Three lower bounds compared for a Coulomb-plus-quadratic potential on the half-line

(a) A particle on the half-line x > 0, with ψ(0) = 0, has H = −d²/dx² + V with V = x² − 6/x (ħ²/2m = 1). E₀ is its lowest energy. Bound E₀ by a solvable potential, by a factorization and by Temple's inequality.
(b) As in (a), with V = 9x² − 6/x.

Bounds are rounded outwards (lower ones down, upper ones up). Gaps, percentages and ratios of misses come from the rounded numbers as printed.

(a) Writing ψ = xf(x) makes f a radial function in 3 dimensions, with ∇²f = f″ + 2f′/x and weight x².

The Coulomb potential V₀ = −61/(10x) has levels eₙ = −3721/(400(n + 1)²). Since
  x(V − V₀ − 2/5) = x³ − 2x/5 + 1/10 = (x − 1/3)²(x + 11/30) + (3/10)(x − 4/9)² ≥ 0
min–max gives E₀ ≥ −3721/400 + 2/5 = −3561/400.

For real W(x), integrating ‖f′ + Wf‖² by parts gives H = A†A + U, with A = d/dx + W and U = V + div W − W², where div W = W′ + 2W/x (it is enough to treat f that vanish near x = 0). As A†A ≥ 0, E₀ ≥ inf U, and a number lies under U if the difference can be written with no negative term. With W = bx + a, U = (1 − b²)x² − 2abx + 3b − a² + (2a − 6)/x, and inf U is largest near a = 3.00 and b = 0.158. For W = x/6 + 3,
  div W = 1/2 + 6/x and W² = x²/36 + x + 9
  U = 35x²/36 − x − 17/2
  U + 613/70 = 35x²/36 − x + 9/35 = (35/36)(x − 18/35)² ≥ 0
so E₀ ≥ −613/70 > −8.7572.

Let E₁ be the next level. The Coulomb potential V₀ = −8/x has levels eₙ = −16/(n + 1)². Since
  x(V − V₀ − 3) = x³ − 3x + 2 = (x − 1)²(x + 2) ≥ 0
min–max gives E₁ ≥ −4 + 3 = −1. If E₁ ≥ ρ, then (H − E₀)(H − ρ) ≥ 0, so a state of mean energy η < ρ and variance σ² gives Temple's bounds η − σ²/(ρ − η) ≤ E₀ ≤ η.

For f = φ = e^(−3x), (H + 9)f = x²φ. Averaging over the normalized φ², ⟨xⁿ⁺¹⟩/⟨xⁿ⟩ = (n + 3)/6, so ⟨x²⟩ = 1/3 and ⟨x⁴⟩ = 5/18. Then
  (f, (H + 9)f) = ⟨x²⟩ = 1/3
  ‖(H + 9)f‖² = ⟨x⁴⟩ = 5/18
so η = −9 + 1/3 = −26/3 and σ² = 5/18 − (1/3)² = 1/6. Thus E₀ ≥ −26/3 − (1/6)/(−1 + 26/3) = −1199/138 > −8.6885.

So −8.6885 ≤ E₀ ≤ −8.6666, a gap of 0.23% of the kinetic energy (9.59). Numerically (uncertified) E₀ ≈ −8.68470. On the same scale the lower bounds −8.9025, −8.7572 and −8.6885 miss it by 2.3%, 0.76% and 0.040%, and the upper by 0.19%. Here Temple's inequality comes 0.0725/0.0038 ≈ 19 times closer than the factorization.

(b) The Coulomb potential V₀ = −20/(3x) has levels eₙ = −100/(9(n + 1)²). Since
  x(V − V₀ − 3) = 9x³ − 3x + 2/3 = (x − 1/3)²(9x + 6) ≥ 0
min–max gives E₀ ≥ −100/9 + 3 = −73/9.

With W = kx + b + a/x, U = (9 − k²)x² − 2bkx − 2ak − b² + 3k + (−2ab + 2b − 6)/x + (a − a²)/x², and inf U is largest near a = 0.0129, b = 2.87 and k = 1.40. For W = 11x/8 + 23/8 + 1/(80x),
  div W = 33/8 + 23/(4x) + 1/(80x²) and W² = 121x²/64 + 253x/32 + 83/10 + 23/(320x) + 1/(6400x²)
  U = 455x²/64 − 253x/32 − 167/40 − 103/(320x) + 79/(6400x²)
  x²(U + 209/30) = 455x⁴/64 − 253x³/32 + 67x²/24 − 103x/320 + 79/6400 = (455/64)(x² − 253x/455 + 1/24)² + 129x²/116480 + 29x/3840 + 1/921600 ≥ 0
so E₀ ≥ −209/30 > −6.967.

The Coulomb potential V₀ = −12/x has levels eₙ = −36/(n + 1)². Since
  x(V − V₀ − 64/5) = 9x³ − 64x/5 + 6 = 9x(x − 2/3)² + 12(x − 7/10)² + 3/25 ≥ 0
min–max gives E₁ ≥ −9 + 64/5 = 19/5.

For f = (1 + 3x/2)φ with φ = e^(−9x/2), (H + 7)f = (27x³/2 + 9x² − 159x/8 + 19/4)φ. Averaging over the normalized φ², ⟨xⁿ⁺¹⟩/⟨xⁿ⟩ = (n + 3)/9, so ⟨x⟩ = 1/3, ⟨x²⟩ = 4/27, ⟨x³⟩ = 20/243, ⟨x⁴⟩ = 40/729, ⟨x⁵⟩ = 280/6561 and ⟨x⁶⟩ = 2240/59049. Then
  ‖f‖² = ⟨9x²/4 + 3x + 1⟩ = 1/3 + 1 + 1 = 7/3
  (f, (H + 7)f) = ⟨81x⁴/4 + 27x³ − 333x²/16 − 51x/4 + 19/4⟩ = 10/9 + 20/9 − 37/12 − 17/4 + 19/4 = 3/4
  ‖(H + 7)f‖² = ⟨729x⁶/4 + 243x⁵ − 3645x⁴/8 − 459x³/2 + 30753x²/64 − 3021x/16 + 361/16⟩ = 560/81 + 280/27 − 25 − 170/9 + 1139/16 − 1007/16 + 361/16 = 5453/1296
so η = −7 + (3/4)/(7/3) = −187/28 and σ² = (5453/1296)/(7/3) − (9/28)² = 2249/1323. Thus E₀ ≥ −187/28 − (2249/1323)/(19/5 + 187/28) > −6.841.

So −6.841 ≤ E₀ ≤ −6.678, a gap of 1.3% of the kinetic energy (12.4). Numerically (uncertified) E₀ ≈ −6.7273. On the same scale the lower bounds −8.112, −6.967 and −6.841 miss it by 11%, 1.9% and 0.92%, and the upper by 0.40%. Here Temple's inequality comes 0.2397/0.1137 ≈ 2.1 times closer than the factorization.